Young-diagram inequalities for an SU(4) strip with four sites, two pentagons and two hexagons per cell

For each n ∈ ℤ, the sites aₙ, bₙ, cₙ and dₙ have four states (colours), P swaps two sites, and

H = Σₙ [P(aₙ, bₙ) + P(aₙ, cₙ) + P(cₙ, bₙ₊₁) + P(bₙ, aₙ₊₁) + P(cₙ, dₙ) + P(dₙ, cₙ₊₁)].

Bound the ground-state energy per cell, e, in exact rationals.

Bounds are rounded outwards (lower ones down, upper ones up), but values after ≈ are rounded to the nearest. The gap and percentages come from the printed bounds.

Averaged over n, let x = ⟨P(aₙ, bₙ)⟩, y = ⟨P(aₙ, cₙ) + P(cₙ, bₙ₊₁)⟩/2, z = ⟨P(bₙ, aₙ₊₁)⟩ and u = ⟨P(cₙ, dₙ) + P(dₙ, cₙ₊₁)⟩/2, so that e = x + 2y + z + 2u. A block here is two groups of sites, with one coupling inside each and one between them. The sum P(A) of all swaps in a group equals Σ(column − row) over the boxes of its Young diagram, which has at most four rows and is written by row lengths. The swaps across are P(A; B) = P(A ∪ B) − P(A) − P(B), and α⊗β → γ gives the diagrams of A, B and A ∪ B. A block's lowest level, averaged over its images under the lattice's symmetries, is a linear inequality on the means, and a linear program combines these.

Single bonds give x ≥ −1, y ≥ −1, z ≥ −1 and u ≥ −1, so e ≥ −1 − 2 − 1 − 2 = −6. Such blocks of three or four gain nothing in x, y, z and u alone.

Blocks of five sites:
- P(d₁, a₂, d₂, b₃; c₂) is least for [211]⊗[1] → [2111], at −5 + 2 = −3, so y + u ≥ −3/2 (the last optimum had −2).
Then e = x + 2(y + u) + z ≥ −1 − 3 − 1 = −5. An optimal point is x = −1, y = −1, z = −1, u = −1/2. Such blocks of six gain nothing in x, y, z and u alone.

Bring in the uncoupled p = ⟨P(aₙ, aₙ₊₁) + P(bₙ, bₙ₊₁)⟩/2, which must cancel in the end:
- P(b₁, c₁, a₂; a₁, b₂) is least for [21]⊗[11] → [2111], at −5 − 0 + 1 = −4, so x + y + p ≥ −2.
- 2P(a₁, a₂; b₁) − P(a₁, a₂) is least for [11]⊗[1] → [111], at 2(−3 + 1) − (−1) = −3, tied with [2]⊗[1] → [21], so 2x + 2z − p ≥ −3.
Then e = (1/3)(x + y + p) + (1/3)(2x + 2z − p) + (5/3)(y + u) + (1/3)z + (1/3)u ≥ −2/3 − 1 − 5/2 − 1/3 − 1/3 = −29/6 ≈ −4.8333. An optimal point is x = −5/6, y = −1/2, z = −1, u = −1, p = −2/3.

Bring in the uncoupled q = ⟨P(bₙ, cₙ) + P(cₙ, aₙ₊₁)⟩/2, r = ⟨P(cₙ, cₙ₊₁)⟩ and t = ⟨P(bₙ, cₙ₊₁) + P(cₙ, aₙ₊₂)⟩/2, which must cancel in the end:
- 3P(a₁, b₂, c₂; b₁, c₁, a₂) + 2P(b₁, c₁, a₂) is least for [21]⊗[21] → [2211], at 3(−5 − 0 − 0) + 2×0 = −15, tied with [3]⊗[111] → [3111], so 6x + 9y + 2z + 6p + 4q + 3r + 3t ≥ −15.
- 3P(b₁, b₂, c₂; a₂) − P(b₁, b₂, c₂) is least for [111]⊗[1] → [1111], at 3(−6 + 3) − (−3) = −6, tied with [21]⊗[1] → [211] and [3]⊗[1] → [31], so 3x + 3y + 3z − p − q − t ≥ −6.
- P(d₁, a₂, b₂, d₂, b₃; c₂) is least for [221]⊗[1] → [2211], at −5 + 2 = −3, tied with [311]⊗[1] → [3111], so 2y + 2u + q ≥ −3.
- P(b₁, c₁, d₁, a₂, d₂; c₂) is least for [221]⊗[1] → [2211], at −5 + 2 = −3, tied with [311]⊗[1] → [3111], so y + 2u + r + t ≥ −3.
- 2P(c₁, c₂; d₁) − P(c₁, c₂) is least for [11]⊗[1] → [111], at 2(−3 + 1) − (−1) = −3, tied with [2]⊗[1] → [21], so 4u − r ≥ −3.
Then e = (1/24)(6x + 9y + 2z + 6p + 4q + 3r + 3t) + (1/4)(3x + 3y + 3z − p − q − t) + (7/12)(y + u) + (1/12)(2y + 2u + q) + (1/8)(y + 2u + r + t) + (1/6)z + (1/4)(4u − r) ≥ −5/8 − 3/2 − 7/8 − 1/4 − 3/8 − 1/6 − 3/4 = −109/24 ≈ −4.5417. An optimal point is x = −13/24, y = −3/4, z = −1, u = −3/4, p = −1/8, q = 0, r = 0, t = −3/4.

All two-group blocks of up to six among seven consecutive sites (ordered a₁, b₁, c₁, d₁, a₂, …), with 16 unknowns, give e ≥ −4.4961 from 16 inequalities, a separate certificate that is not printed. The uncoupled p, q, r and t were picked with hindsight, by trying subsets of the means in this program's certificate.

From above, take products of antisymmetrized blocks. A swap is −1 inside one, and between blocks its mean is the chance of equal colours. Periods of 1, 2 and 3 cells were searched.
- Single sites, repeated every cell: give colour 1 to a₁, d₁, colour 2 to b₁ and colour 3 to c₁. Then x = 0, y = 0, z = 0 and u = 0, so e ≤ 0.
- Pairs, repeated every two cells: antisymmetrize b₁a₂ in colours {1, 2}, c₁d₁ in colours {1, 2}, b₂a₃ in colours {3, 4} and c₂d₂ in colours {3, 4}. Then x = 0, y = 0, z = −1 and u = (−2×1 + 2×0)/4 = −1/2, so e ≤ −2.
- Up to four sites, repeated every cell: antisymmetrize a₁b₁c₁d₁ in a singlet. Then x = −1, y = (−1 + 1/4)/2 = −3/8, z = 1/4 and u = (−1 + 1/4)/2 = −3/8, so e ≤ −9/4 = −2.25.

Numerically, weighted clusters of 8 sites certify e ≥ −4.272 (0.4 s for the best cluster tried), and a matrix-product state of bond dimension 32 certifies e ≤ −3.351 (9 s). The gap between the rational bounds −4.4961 (from all two-group blocks) and −9/4 is 2.25, about 46% of the best upper bound's depth below the infinite-temperature energy of 1.5.

The matrix-product state has x = −0.631, y = −0.349, z = −0.687, u = −0.668, p = −0.075, q = 0.247, r = 0.022 and t = 0.043 (uncertified).

With coupling J on the u bonds, e = x + 2y + z + 2Ju. Leaving out the uncoupled pairs, the inequalities above give:

J | optimal x, y, z, u | e ≥
0 to 1 | −1, −1, −1, −1/2 | −4 − J
1 to 4 | −1, −1/2, −1, −1 | −3 − 2J